A donor in a parabolic dot

The confinement has ω_x = 0.5, ω_y = 0.5 and ω_z = 0.25. In effective atomic units and without spin, H = ½p² + 0.125x² + 0.125y² + 0.03125z² − 1/r. Enclose E, the lowest level with L_z = m = 0 and even parity under z → −z, in the 3D continuum.

Bounds, including intermediate ones, are rounded outwards (lower ones down, upper ones up), and each ε up to which W ≥ 0 is proved is rounded down. Gaps and percentages come from the printed numbers.

Expanded, H = H₀ − 1/r with H₀ = ½p² + 0.125ρ² + 0.03125z², where ρ² = x² + y². Its transverse frequency is 0.5. Its spectrum in the sector starts at E₀ = 0.5 + 0.5·0.25 = 0.625.

Dropping the harmonic terms leaves the Coulomb level n = 1, so E ≥ −1/2. Giving 0.41p² to the attraction puts its level n = 1 at −0.5/0.82. Then H₀ − 0.41p² starts at 0.625·√0.18 ≥ 0.2651. Together, E ≥ −0.3447. From above, the trial function e^(−λr) with nℓ = 1s has ⟨H⟩ = 0.5λ² − λ + (9/32)/λ², and λ = 1.3 gives E ≤ −0.2885.

To prove E ≥ ε, show that H − ε has no negative eigenvalue. For a share t of the kinetic energy, write H − ε = [t(p² + λ²)/2 − 1/r] + W. The bracket is diagonal in the Sturmians, which are Coulomb functions with the common exponent λ and ⟨1/r⟩ = 1. Its entries are tλn − 1, with n = radial nodes + ℓ + 1, so only the first few are negative. If W ≥ 0, then W ≥ WP(PWP)⁻¹PW for any projector P (Aronszajn), and with P on a few Sturmians that leaves a finite matrix. For one function φ, with w = ⟨s, Wφ⟩ on each Sturmian s, the determinant changes sign, so that one negative eigenvalue is lifted, if ⟨φ, Wφ⟩ + Σw²/(tλn − 1) < 0. Sturmians left out of a table have w = 0.

Take t = 0.6195, λ = 1.5 and ε = −0.3118. Then H₀ − 0.30975p² starts at 0.625·√0.3805 ≥ 0.38552. That is at least ε + tλ²/2 = 0.3851375, so W ≥ 0. For the single Sturmian φ with nℓ = 1s,
  Wφ = [0.57075/r − 0.8132 + 0.125ρ² + 0.03125z²]φ.
The table has each operator's element between s and φ at λ = 1. By scaling, w is their sum with the weights −0.8132/1.5 ≈ −0.54213, 0.125/1.5³ ≈ 0.037037 and 0.03125/1.5³ ≈ 0.0092593, plus 0.57075 for s = φ.
s (nℓ) | overlap | ρ² | z² | w | tλn − 1 | w²/(tλn − 1)
1s | 1 | 2 | 1 | 0.11195 | −0.07075 | −0.17714
2s | −√2/2 | −3√2 | −3√2/2 | 0.20657 | 0.8585 | 0.049704
3s | 0 | 2√3 | √3 | 0.14434 | 1.78775 | 0.011654
3d | 0 | −√6 | √6 | −0.068041 | 1.78775 | 0.0025896
4s | 0 | −1 | −1/2 | −0.041667 | 2.717 | 6.39e-4
4d | 0 | 1 | −1 | 0.027778 | 2.717 | 2.84e-4
The last column and ⟨φ, Wφ⟩ = 0.11195 add up to −3.2e-4 < 0. That lifts the bracket's only negative entry, so E ≥ −0.3118.

Now P takes all Sturmians with n ≤ N. The upper bound is Rayleigh–Ritz's in the same shells, with its own λ, and both are checked in interval arithmetic.
N | functions | λ | t | lower | upper | gap/binding | seconds, given λ
1 | 1 | 1.5 | 0.6195 | −0.3117 | −0.288 | 0.025 | 0.01
2 | 2 | 1.9 | 0.4328 | −0.3108 | −0.3033 | 0.0080 | 0.01
3 | 4 | 1.5 | 0.6185 | −0.30983 | −0.30882 | 0.0011 | 0.01
5 | 9 | 1.5 | 0.6184 | −0.309723 | −0.309652 | 7.6e-5 | 0.01
7 | 16 | 2 | 0.3974 | −0.3096991 | −0.3096936 | 5.9e-6 | 0.02
10 | 30 | 2.5 | 0.2699 | −0.309696431 | −0.309696387 | 4.7e-8 | 0.02
The binding energy obeys 0.934696387 ≤ E₀ − E ≤ 0.934696431, and relative gaps use its lower end. The earlier lower bounds fall short of the best upper one by 20% (free atom), 3.7% (shared kinetic energy) and 0.23% (one-function projection). For a host like ZnO (mass 0.27, permittivity 8) the energy unit is 115 meV, so this level lies about 107 meV below E₀.

Perturbation theory from −1/2 adds 9/32 at first order, and −0.2834 (ℓ = 0) and −15/512 (ℓ = 2) at second order. Its total, −0.531, is below the best lower bound by 24% of the binding energy.

At N = 5 and λ = 1.5, a small t leaves more Sturmians with tλn < 1, and a large t makes W ≥ 0 fail sooner:
t | 1/(tλ) | W ≥ 0 is proved up to ε = | lower
0.06 | 11.1 | 0.5384 | none found
0.2 | 3.33 | 0.3340 | −0.31064
0.3 | 2.22 | 0.1854 | −0.31013
0.6184 | 1.08 | −0.3097 | −0.309723
0.8 | 0.833 | −0.6205 | −0.621

The best Ritz function's moments (uncertified), with the first trial's in brackets, are ⟨1/r⟩ ≈ 1.23 (1.30), ⟨ρ²⟩ ≈ 1.05 (1.18) and ⟨z²⟩ ≈ 0.642 (0.592). The weights of ℓ = 0, 2 and 4 are 0.99732, 0.00266 and 1.8e-5.

Other levels, bounded the same way:
sector | level | lower | upper | level − E ≥ | ≤
m = 0, odd in z | 1 | 0.40273 | 0.40275 | 0.71242 | 0.71245
m = 1, even in z | 1 | 0.58876 | 0.58878 | 0.89845 | 0.89848
m = 1, odd in z | 1 | 0.99537 | 0.99539 | 1.30506 | 1.30509

Varying a factor on the confining frequencies:
factor | E₀ | binding at least | at most
0.3 | 0.1875 | 0.66408 | 0.66410
0.7 | 0.4375 | 0.83134 | 0.83138
1 | 0.625 | 0.93469 | 0.93470
1.4 | 0.875 | 1.05447 | 1.05448